Squares of spin sums for a Heisenberg magnet on a graph of six sites and nine bonds

Site i has spin sᵢ and spin vector Sᵢ (ħ = 1). Enclose the lowest eigenvalue E₀ of
  (a) H = 3S₁·S₂ + 3S₁·S₃ + 2S₂·S₃ + 3S₂·S₄ + 3S₂·S₅ + 3S₂·S₆ + 3S₃·S₄ + 3S₃·S₅ + 3S₃·S₆, with all spins 7/2
  (b) H = S₁·S₂ + S₁·S₃ + S₂·S₃ + S₂·S₄ + S₂·S₅ + S₂·S₆ + S₃·S₄ + S₃·S₅ + S₃·S₆, with all spins 1

(a) Each Sᵢ² is a number, so any diagonal may be added to the matrix of couplings. The diagonal (6, 10, 10, 6, 6, 6) makes it positive semidefinite:
  2H + 6S₁² + 10S₂² + 10S₃² + 6S₄² + 6S₅² + 6S₆² = (3/2)(2S₁ + S₂ + S₃)² + (3/2)(S₂ + S₃ + 2S₄)² + (3/2)(S₂ + S₃ + 2S₅)² + (3/2)(S₂ + S₃ + 2S₆)² + 4(S₂ − S₃)².
So E₀ ≥ −[6·(63/4) + 10·(63/4) + 10·(63/4) + 6·(63/4) + 6·(63/4) + 6·(63/4)]/2 = −693/2 = −346.5. Not every square can vanish:
  (2S₁ + S₂ + S₃)² ≥ 7. With A = S₁ and B = S₂ + S₃ it equals 2(A + B)² + 2A² − B², which is least when A + B, A and B have the spins 5/2, 7/2 and 6.
  (S₂ + S₃ + 2S₄)² ≥ 7. With A = S₂ + S₃ and B = S₄ it equals 2(A + B)² − A² + 2B², which is least when the spins are 5/2, 6 and 7/2.
  (S₂ + S₃ + 2S₅)² ≥ 7. With A = S₂ + S₃ and B = S₅ it equals 2(A + B)² − A² + 2B², which is least when the spins are 5/2, 6 and 7/2.
  (S₂ + S₃ + 2S₆)² ≥ 7. With A = S₂ + S₃ and B = S₆ it equals 2(A + B)² − A² + 2B², which is least when the spins are 5/2, 6 and 7/2.
  (S₂ − S₃)² ≥ 7. With A = S₂ and B = S₃ it equals −(A + B)² + 2A² + 2B², which is least when the spins are 7, 7/2 and 7/2.
This adds [(3/2)·7 + (3/2)·7 + (3/2)·7 + (3/2)·7 + 4·7]/2, and E₀ ≥ −623/2 = −311.5.

For an upper bound, take coherent spins in a plane, with sites 1 to 6 at 0°, 180°, 180°, 0°, 0°, 0°. Each bond gives its coupling times sᵢsⱼ times a cosine. Leaving out any zeros, ⟨H⟩ = (147/4)·(−1) + (147/4)·(−1) + 49/2 + (147/4)·(−1) + (147/4)·(−1) + (147/4)·(−1) + (147/4)·(−1) + (147/4)·(−1) + (147/4)·(−1) = −539/2 = −269.5. For classical vectors of lengths sᵢ the same identity gives H ≥ −539/2, so this is a classical ground state.

To do better, take the state with
  S₂ + S₃ (spin 7) and S₁ + S₄ + S₅ + S₆ (spin 14) coupled to spin 7 up, with scalar product −105 and ⟨S₁ᶻ⟩ = ⟨S₄ᶻ⟩ = ⟨S₅ᶻ⟩ = ⟨S₆ᶻ⟩ = 105/32, ⟨S₂ᶻ⟩ = ⟨S₃ᶻ⟩ = −49/16
In a group of sites at its largest spin p, Sᵢ acts as sᵢ/p times the group's spin, and an inner bond gives sᵢsⱼ. The moments follow from a rule: if spins p and q are coupled to total spin S with Sᶻ = S, the first has the mean z component [S(S+1) + p(p+1) − q(q+1)]/(2S + 2). This gives ⟨H⟩ = 3·(−105/8) + 3·(−105/8) + 2·(49/4) + 3·(−105/8) + 3·(−105/8) + 3·(−105/8) + 3·(−105/8) + 3·(−105/8) + 3·(−105/8) = −581/2 = −290.5.

Hence −311.5 ≤ E₀ ≤ −290.5, a gap of 7.2% of the trial energy's depth below the spectrum's mean (at 0).

(b) The diagonal (2, 3, 3, 2, 2, 2) makes the couplings positive semidefinite:
  2H + 2S₁² + 3S₂² + 3S₃² + 2S₄² + 2S₅² + 2S₆² = (1/2)(2S₁ + S₂ + S₃)² + (1/2)(S₂ + S₃ + 2S₄)² + (1/2)(2S₂ + S₅ + S₆)² + (1/2)(2S₃ + S₅ + S₆)² + (S₅ − S₆)².
So E₀ ≥ −[2·2 + 3·2 + 3·2 + 2·2 + 2·2 + 2·2]/2 = −14. Also
  (2S₁ + S₂ + S₃)² ≥ 2. With A = S₁ and B = S₂ + S₃ it equals 2(A + B)² + 2A² − B², which is least when the spins are 0, 1 and 1.
  (S₂ + S₃ + 2S₄)² ≥ 2. With A = S₂ + S₃ and B = S₄ it equals 2(A + B)² − A² + 2B², which is least when the spins are 0, 1 and 1.
  (2S₂ + S₅ + S₆)² ≥ 2. With A = S₂ and B = S₅ + S₆ it equals 2(A + B)² + 2A² − B², which is least when the spins are 0, 1 and 1.
  (2S₃ + S₅ + S₆)² ≥ 2. With A = S₃ and B = S₅ + S₆ it equals 2(A + B)² + 2A² − B², which is least when the spins are 0, 1 and 1.
  (S₅ − S₆)² ≥ 2. With A = S₅ and B = S₆ it equals −(A + B)² + 2A² + 2B², which is least when the spins are 2, 1 and 1.
This adds [(1/2)·2 + (1/2)·2 + (1/2)·2 + (1/2)·2 + 2]/2, and E₀ ≥ −11.

For an upper bound, take coherent spins in a plane, with sites 1 to 6 at 0°, 180°, 180°, 0°, 0°, 0°. Then ⟨H⟩ = −1 − 1 + 1 − 1 − 1 − 1 − 1 − 1 − 1 = −7. For classical vectors the same identity gives H ≥ −7, so this is a classical ground state.

To do better, take the state with
  S₁ + S₄ + S₅ + S₆ (spin 4) and S₂ + S₃ (spin 2) coupled to spin 2 up, with scalar product −10 and ⟨S₁ᶻ⟩ = ⟨S₄ᶻ⟩ = ⟨S₅ᶻ⟩ = ⟨S₆ᶻ⟩ = 5/6, ⟨S₂ᶻ⟩ = ⟨S₃ᶻ⟩ = −2/3
This gives ⟨H⟩ = −5/4 − 5/4 + 1 − 5/4 − 5/4 − 5/4 − 5/4 − 5/4 − 5/4 = −9.

Hence −11 ≤ E₀ ≤ −9, a gap of 22% of the trial energy's depth below the spectrum's mean (at 0). Numerically (uncertified) E₀ ≈ −9.0000, so the lower bound has all of the slack.